Two-electron density-matrix bounds for the nitrosonium ion (NO⁺) at 1.5 Å, (10e, 8o)

The bond is stretched from 1.06 to 1.5 Å. H is the Coulomb Hamiltonian of 10 electrons in the 8 natural orbitals of a ¹A₁ CASSCF/cc-pVTZ solution, with 2 inner orbitals (2 a₁) kept full. This finite model is defined by its integrals in double precision, and its lower bounds say nothing about the continuum.

Orbitals (C2v labels; main atomic weights):
1 (a₁): O 2sσ
2 (a₁): σ on N; N 2s 86%
3 (a₁): σ; O 2p 56%, N 2p 42%
4 (b₁), 5 (b₂): π; O 2p 63%, N 2p 36%
6 (b₁), 7 (b₂): π*; N 2p 63%, O 2p 35%
8 (a₁): σ*; N 2p 52%, O 2p 35%

The determinant Φ with occupations |22222000⟩ lies at −128.6106 hartree. E is H's lowest singlet eigenvalue, in millihartree (mEh) from there, and −E will be called the correlation energy. How closely does each positivity condition bound E, and what does it forbid?

Energy bounds are rounded outwards (lower ones down, upper ones up). The gaps and percentages that follow come from the printed numbers, and are rounded down where marked ≥.

⟨H⟩ is linear in the one- and two-electron density matrices (the moments), so its minimum under conditions that every state obeys is a lower bound, here certified in interval arithmetic. The minimizing moments are called the optimum. With annihilators a, occupations n = a†a and their total N, ⟨B†B⟩ ≥ 0 for any linear combination B of monomials aa (D), a†a† (Q) or a†a (G). For aaa (T1) or a†aa (T2), the three-electron terms cancel in ⟨B†B + BB†⟩ ≥ 0. The moments are spin-invariant, and obey the sum rules ⟨X(N − 10)⟩ = ⟨XS_z⟩ = 0 for X = 1 or a†a. So the 10 electrons form 15 singlet and 30 triplet pairs, and the 6 holes 6 and 9. The 352 distinct moments fill blocks of these sizes.
operators | A₁ | A₂ | B₁ | B₂
D, Q, spin 0 | 16 | 4 | 8 | 8
D, Q, spin 1 | 8 | 4 | 8 | 8
G, spin 0 | 24 | 8 | 16 | 16
G, spin 1 | 24 | 8 | 16 | 16
T1, spin 1/2 | 52 | 32 | 42 | 42
T1, spin 3/2 | 12 | 16 | 14 | 14
T2, spin 1/2 | 160 | 96 | 128 | 128
T2, spin 3/2 | 64 | 48 | 56 | 56

H couples Φ by V = 232 mEh to a function with occupations |22202200⟩ that lies Δ = 468 above it, so those two alone reach about Δ/2 − √(V² + Δ²/4) = −96. Full CI (328 ¹A₁ functions) gives a state Ψ with the leading weights |22222000⟩ 0.762, |22202200⟩ 0.050, |22220020⟩ 0.050, |22211110⟩ 0.045, |22112101⟩ 0.019, |22121011⟩ 0.019 and occupations 1.996, 1.981, 1.909, 1.788, 1.788, 0.220, 0.220, 0.096. Ψ proves E ≤ −342.41 and is numerically exact, so a lower bound's gap to that is its own slack. Among cheaper upper bounds, CISD (44 functions) gives −278, CISDT (127 functions) gives −289 and CISDTQ (251 functions) gives −333.4.

In the ladder, Pauli caps each spin orbital at one electron. An eigenvalue is the least value of a condition's mean square over B with coefficients of norm 1, and the last column has those below −10⁻⁵ of the next two conditions, at each optimum.
conditions | E ≥ | gap | gap over −E | seconds | eigenvalues
D | −10901 | 10558.59 | 3084% | 0.03 | Q −3.8, G −19
D+Pauli | −8588 | 8245.59 | 2408% | 0.04 | Q −1.0, G −7.0
DQ | −2135 | 1792.59 | 524% | 0.05 | G −1.9, T1 −0.47
DG | −459.8 | 117.39 | 34% | 0.07 | Q −0.19, T1 −0.15
DQG | −371.1 | 28.69 | 8.4% | 0.09 | T1 −0.011, T2 −0.024
DQG+T1 | −366.4 | 23.99 | 7.0% | 0.2 | T2 −0.018
DQG+T2 | −348.47 | 6.06 | 1.8% | 1.1 | –
DQG+T1+T2 | −348.47 | 6.06 | 1.8% | 1.2 | –

D alone lets orbital 1 [O 2sσ] hold 4.78 electrons, and Pauli closes 22% of the D gap.

The D+Pauli optimum violates Q, for example on orbital 2 [σ on N]. For B = a†₂↑a†₂↓, B†B = (1−n₂↑)(1−n₂↓) = 1 − n₂↑ − n₂↓ + n₂↑n₂↓ has the mean 0.008 in Ψ, but −0.721 in that optimum. In all, Q closes 78% of the D+Pauli gap. Imposing this inequality alone gives E ≥ −8499, or 1.4% of the gain from Q.

The DQ optimum violates G, for example on orbitals 4, 5 [π] and 6, 7 [π*]. Take B₁ = a†₆↓a₇↓ and B₂ = a†₄↑a₅↑.
rounded mean of | Ψ | DQ
B₁†B₁ = (1−n₆↓)n₇↓ = n₇↓ − n₆↓n₇↓ | 0.092 | 0.034
B₂†B₂ = (1−n₄↑)n₅↑ = n₅↑ − n₄↑n₅↑ | 0.089 | 0.025
B₁†B₂ = a†₇↓a₆↓a†₄↑a₅↑ = a†₄↑a†₇↓a₆↓a₅↑ | 0.043 | 0.166
In the last column the cross term's size exceeds the Cauchy–Schwarz limit √(0.034×0.025) = 0.029. For B = B₁ − B₂, ⟨B†B⟩ = 0.034 + 0.025 − 2×0.166 = −0.273, against 0.095 in Ψ. In all, G closes 98% of the DQ gap. Imposing this 2×2 block alone gains next to nothing. All of G on these 4 orbitals gives E ≥ −1739, or 22% of the gain from G.

The DG optimum violates Q, for example on orbitals 4, 5 [π]. Take B₁ = a†₄↑a†₄↓ and B₂ = a†₅↑a†₅↓.
rounded mean of | Ψ | DG
B₁†B₁ = (1−n₄↑)(1−n₄↓) = 1 − n₄↑ − n₄↓ + n₄↑n₄↓ | 0.068 | 0.047
B₂†B₂ = (1−n₅↑)(1−n₅↓) = 1 − n₅↑ − n₅↓ + n₅↑n₅↓ | 0.068 | 0.047
B₁†B₂ = a₄↓a₄↑a†₅↑a†₅↓ = a†₅↑a†₅↓a₄↓a₄↑ | 0.009 | −0.098
In the last column the cross term's size exceeds the Cauchy–Schwarz limit √(0.047×0.047) = 0.047. For B = B₁ + B₂, ⟨B†B⟩ = 0.047 + 0.047 − 2×0.098 = −0.102, against 0.154 in Ψ. In all, Q closes 76% of the DG gap. Imposing this 2×2 block alone gives E ≥ −459.5, or 0.3% of the gain from Q. All of Q on these 2 orbitals gives E ≥ −456.7, or 3.5% of that gain.

The DQG optimum violates T1, for example on orbitals 2 [σ on N], 4, 5 [π] and 6, 7 [π*]. Take B₁ = a₅↑a₄↑a₂↓ and B₂ = a₇↑a₆↑a₂↓ (braces are anticommutators).
rounded mean of | Ψ | DQG
{B₁†, B₁} = n₂↓n₄↑n₅↑ + (1−n₂↓)(1−n₄↑)(1−n₅↑) = 1 − n₂↓ − n₄↑ − n₅↑ + n₂↓n₄↑ + n₂↓n₅↑ + n₄↑n₅↑ | 0.798 | 0.777
{B₂†, B₂} = n₂↓n₆↑n₇↑ + (1−n₂↓)(1−n₆↑)(1−n₇↑) | 0.018 | 0.001
{B₁†, B₂} = [n₂↓ + (1−n₂↓)]a†₄↑a†₅↑a₇↑a₆↑ = a†₄↑a†₅↑a₇↑a₆↑ | 0.037 | 0.061
In the last column the cross term's size exceeds the Cauchy–Schwarz limit √(0.777×0.001) = 0.028. For B = B₁ − 9B₂, ⟨B†B + BB†⟩ = 0.777 + 81×0.001 − 18×0.061 = −0.240, against 1.590 in Ψ. In all, T1 closes 16% of the DQG gap. Imposing this 2×2 block alone gains next to nothing. All of T1 on these 5 orbitals gives E ≥ −370.4, or 15% of the gain from T1.

The DQG optimum violates T2, for example on orbitals 3 [σ], 4, 5 [π] and 8 [σ*]. Take B₁ = a†₄↓a₄↑a₃↑, B₂ = a†₅↓a₅↑a₃↑ and B₃ = a†₈↓a₈↑a₃↑.
rounded mean of | Ψ | DQG
{B₁†, B₁} = n₃↑n₄↑(1−n₄↓) + (1−n₃↑)(1−n₄↑)n₄↓ = n₄↓ + n₃↑n₄↑ − n₃↑n₄↓ − n₄↑n₄↓ | 0.030 | 0.031
{B₂†, B₂} = n₃↑n₅↑(1−n₅↓) + (1−n₃↑)(1−n₅↑)n₅↓ | 0.030 | 0.031
{B₃†, B₃} = n₃↑n₈↑(1−n₈↓) + (1−n₃↑)(1−n₈↑)n₈↓ | 0.007 | 0.000
{B₁†, B₂} = [n₃↑ + (1−n₃↑)]a†₄↑a†₅↓a₅↑a₄↓ = a†₄↑a†₅↓a₅↑a₄↓ | −0.022 | −0.030
{B₁†, B₃} = [n₃↑ + (1−n₃↑)]a†₄↑a†₈↓a₈↑a₄↓ = a†₄↑a†₈↓a₈↑a₄↓ | 0.003 | 0.006
{B₂†, B₃} = [n₃↑ + (1−n₃↑)]a†₅↑a†₈↓a₈↑a₅↓ = a†₅↑a†₈↓a₈↑a₅↓ | 0.003 | 0.006
For B = B₁ + B₂ − B₃, the last column gives ⟨B†B + BB†⟩ = 0.031 + 0.031 + 0.000 − 2×0.030 − 2×0.006 − 2×0.006 = −0.022, against 0.011 in Ψ. In all, T2 closes 79% of the DQG gap. Imposing this 3×3 block alone gives E ≥ −370.3, or 3.5% of the gain from T2. All of T2 on these 4 orbitals gives E ≥ −370.2, or 4.0% of that gain.

T2 closes 75% of the DQG+T1 gap. Its eigenvalue −0.018 at that optimum belongs to B = 0.41 a†₇↓a₇↑a₄↓ + 0.38 a†₆↓a₆↑a₄↓ + 0.26 a†₈↓a₈↑a₄↓ + 0.26 n₄↓a₄↑ − 0.23 n₇↓a₄↑ + …

The optima's moments, here and above, are uncertified. In this selection, n with no arrow counts both spins, and S is an orbital's spin.
rounded mean of | Ψ | DQG+T1+T2 | DQG+T1 | DQG | DQ
n₁ | 1.996 | 1.996 | 1.993 | 1.993 | 1.983
n₂ | 1.981 | 1.980 | 1.973 | 1.969 | 1.930
n₃ | 1.909 | 1.903 | 1.892 | 1.890 | 1.305
n₄, n₅ | 1.788 | 1.779 | 1.774 | 1.775 | 1.237
n₆, n₇ | 0.220 | 0.231 | 0.241 | 0.245 | 0.768
n₈ | 0.096 | 0.102 | 0.112 | 0.108 | 0.770
a†₆↑a†₆↓a₄↓a₄↑ | −0.230 | −0.231 | −0.240 | −0.242 | −0.351
a†₈↑a†₈↓a₃↓a₃↑ | −0.123 | −0.134 | −0.143 | −0.152 | −0.421
a†₆↑a†₆↓a₂↓a₂↑ | −0.052 | −0.053 | −0.063 | −0.067 | −0.022
S₄·S₅ | −0.032 | −0.035 | −0.044 | −0.044 | 0.075
S₃·S₈ | −0.030 | −0.025 | −0.034 | −0.033 | 0.001

So −348.47 ≤ E ≤ −342.41. CISD provably holds at least 278/371.1 ≥ 74.9% of the correlation energy by DQG, and 278/348.47 ≥ 79.7% by DQG+T1+T2.